Delsarte–Yudin bounds for 50 particles on the sphere S³ with the dome-shaped repulsion max(0, 1 − (r/1.4)²)²

N = 50 classical particles lie on the unit sphere in ℝ⁴, and r is the chord between two. The energy E sums max(0, 1 − (r/1.4)²)² over all 1225 pairs, and E₀ is its minimum. Particles may coincide.

Bounds are rounded outwards (lower ones down, upper ones up). Gaps and the slack on the trial come from the printed bounds.

Write max(0, 1 − (r/1.4)²)² as f(t), with t = x·y = 1 − r²/2. The zonal polynomials of S³ are P₁ = t, P₂ = (4t² − 1)/3, P₃ = 2t³ − t, P₄ = (16t⁴ − 12t² + 1)/5, P₅ = (16t⁵ − 16t³ + 3t)/3, … By the addition theorem, each structure factor S_k = 1 + (1/25) Σ_pairs P_k(t) is a sum of squares. For h = Σ c_k P_k,
E = 1250 c₀ − 25 h(1) + Σ_pairs (f − h) + 25 Σ_(k≥1) c_k S_k,
so E₀ ≥ 1250 c₀ − 25 h(1) if h ≤ f and c₁, c₂, … ≥ 0. Numerically f = 0.122 + 0.333 P₁ + 0.375 P₂ + 0.202 P₃ + 0.00630 P₄ − 0.0502 P₅ − 0.00411 P₆ + 0.0242 P₇ + … The negative P₅ term rules out h = f.

Linear programs find h, and interval arithmetic proves h ≤ f. The dual optimum (uncertified) gives a particle w partners at each contact point t, and its first negative S_k shows the least degree worth trying next. Up to degree 1 nothing beats h = 0 noticeably.
degree | t (w) with w ≥ 0.01 | f(t) | lower bound | next S_k ≤ −0.002 (k ≤ 20) | seconds
2 | −1 (9.6), 0.219 (39.4) | 0, 0.041 | 40.4 | S₃ = −16 | 0.07
3 | −0.668 (15.5), 0.199 (30.1), 1 (3.4) | 0, 0.033, 1 | 109.71 | S₇ = −0.54 | 0.06
7 | −0.683 (14.9), 0.183 (30.6), 1 (3.5) | 0, 0.028, 1 | 109.80 | – | 0.05

The best of 300 descents puts the particles on 14 sites, to within r = 0.02: 12 sites holding 4 and 2 sites holding 1. Between sites t runs from −0.728 to 0.494. Its S_k start 5.6×10⁻⁵, 0.024, 0.013, 2.4, 10, 4.0, 0.23. Its verified energy gives 109.80 ≤ E₀ ≤ 113.19. Random positions average 148.86, so the correlation energy (the amount that the upper bound saves) is 35.67. Relative to the correlation energy, the gap is 204% at degree 2, 9.8% at 3 and 9.5% at 7.

A short certificate is exactly
h = 0.10769 + 0.3269 P₁ + 0.3687 P₂ + 0.1967 P₃,
with h ≤ f proved on 12 subintervals. It has h(1) = 0.99999 against f(1) = 1, so E₀ ≥ 109.61. Its slack on the trial is 3.58. From unrounded values, the S_k supply 7.9% of that, including S₂ (6.1%). The table shares out the rest, assigning the trial's pairs to the nearest local minimum of f − h.
t | P₁, P₂, P₃ | f | h | pairs | share of slack
−0.668 | −0.668, 0.262, 0.072 | 0 | −0.00008 | 432 | 39.2%
0.199 | 0.199, −0.281, −0.183 | 0.03336 | 0.03327 | 721 | 52.9%
1 | 1, 1, 1 | 1.00000 | 0.99999 | 72 | under 0.1%

The same h gives E₀ ≥ 0.053845N² − 0.499995N for every N.
N | lower | trial's sites × occupancy | upper
48 | 100.05 | 12×4 | 103.00
49 | 104.78 | 12×4 + 1×1 | 108.06
50 | 109.61 | 12×4 + 2×1 | 113.19
51 | 114.55 | 2×5 + 10×4 + 1×1 | 118.46
52 | 119.59 | 3×5 + 9×4 + 1×1 | 123.79

Must particles come close? If all pairs have r ≥ r₀, h ≤ f is only needed there, and degree 20 gives E ≥ 110.04 for r₀ = 0.1, E ≥ 112.03 for r₀ = 0.2 and E ≥ 115.69 for r₀ = 0.3. The last exceeds the upper bound, so every ground state has a pair with r < 0.3.